A ground-state bootstrap for the pair of XX chains with Ising rungs

Each cell n ∈ ℤ has two spins ½, with Pauli matrices (Xₙ, Yₙ, Zₙ) and (X′ₙ, Y′ₙ, Z′ₙ), and

H = Σₙ [XₙXₙ₊₁ + YₙYₙ₊₁ + X′ₙX′ₙ₊₁ + Y′ₙY′ₙ₊₁ + 0.75 ZₙZ′ₙ].

Without a trial state, bound ⟨XₙXₙ₊₁⟩ and the energy per cell, e, in every translation-invariant ground state.

Bounds are rounded outwards (lower ones down, upper ones up). Widths and percentages come from the printed bounds.

A ground state is stationary and no local operator A can lower its energy, so ⟨[H, A]⟩ = 0 and ⟨A†[H, A]⟩ ≥ 0. For example,

[H, Xₙ] = 2i(0.75YₙZ′ₙ − Yₙ₋₁Zₙ − ZₙYₙ₊₁),
[H, Zₙ] = 2i(−Xₙ₋₁Yₙ + Yₙ₋₁Xₙ + XₙYₙ₊₁ − YₙXₙ₊₁),
[H, X′ₙ] = 2i(0.75ZₙY′ₙ − Y′ₙ₋₁Z′ₙ − Z′ₙY′ₙ₊₁),
[H, Z′ₙ] = 2i(−X′ₙ₋₁Y′ₙ + Y′ₙ₋₁X′ₙ + X′ₙY′ₙ₊₁ − Y′ₙX′ₙ₊₁).

A semidefinite program over locally translation-invariant density matrices on four spins (ordered 1, 1′, 2, …) gives only ⟨XₙXₙ₊₁⟩ ≤ 1. Each line adds one equation, or the real part of one inequality, rescaled and with its strings translated to the origin. It was picked for its gain and brevity, from up to 12 violated ones tried at that step. Its value at the previous optimum and the program's new bound follow. Any last steps that gained almost nothing are left out.
- A = 3Y₁ + iX₁Z′₁: ⟨15Z₁Z′₁ + 36X₁X₂ + 4Y₁Y₂ + 4X′₁X′₂ + 4Y′₁Y′₂⟩ ≤ −9 (was 36.00), and now ⟨XₙXₙ₊₁⟩ ≤ 0.201.

Starting afresh from e ≤ 4.070:
- A = X₁ − iY₁Z′₁: ⟨3Z₁Z′₁ + 4X₁X₂ + 4Y₁Y₂ + 4X′₁X′₂ + 4Y′₁Y′₂⟩ ≤ −3 (was 16.28), and now e ≤ −0.749.
The short conditions tried left ⟨XₙXₙ₊₁⟩ ≥ −1 almost or wholly unchanged.

The state may be averaged over complex conjugation and over the Pauli strings that commute with H, which settles many equations. With the remaining ones that fit the window (for single strings A within it), and the inequalities of all A on k adjacent spins, the bounds are as follows. Widths are those of e, relative to the estimate |e| ≈ 2.62287 from the trial state below.

spins | k | equations | ⟨XₙXₙ₊₁⟩ | e | width / |e| | time
4 | 2 | 0 | −1 to 0.200 | −4.070 to −0.749 | 127% | 0.1 s
5 | 2 | 2 | −0.998 to 0.173 | −3.450 to −0.749 | 103% | 0.1 s
6 | 3 | 8 | −0.937 to −0.073 | −2.9244 to −1.283 | 63% | 0.8 s
7 | 3 | 54 | −0.873 to −0.114 | −2.904 to −1.315 | 61% | 17 s

A matrix-product state of bond dimension 32 has ⟨XₙXₙ₊₁⟩ = −0.6290 and proves e ≤ −2.62287. On six spins:

conditions | ⟨XₙXₙ₊₁⟩
equations only | −1 to 1
equations, k = 1 | −1 to 0.322
equations, k = 2 | −0.993 to 0.162
equations, k = 3 | −0.937 to −0.073
e ≤ −2.62287 only | −0.980 to −0.145
equations, k = 3, e ≤ −2.62287 | −0.936 to −0.200

On six spins positivity alone gives e ≥ −2.9262, and commutators raise that to −2.9244, closing about 0.6% of its gap to −2.62287. Without a trial state, the best bounds are −0.873 ≤ ⟨XₙXₙ₊₁⟩ ≤ −0.114 and −2.904 ≤ e ≤ −1.315. They come from the first table's row for seven spins. The programs' certificates are not printed.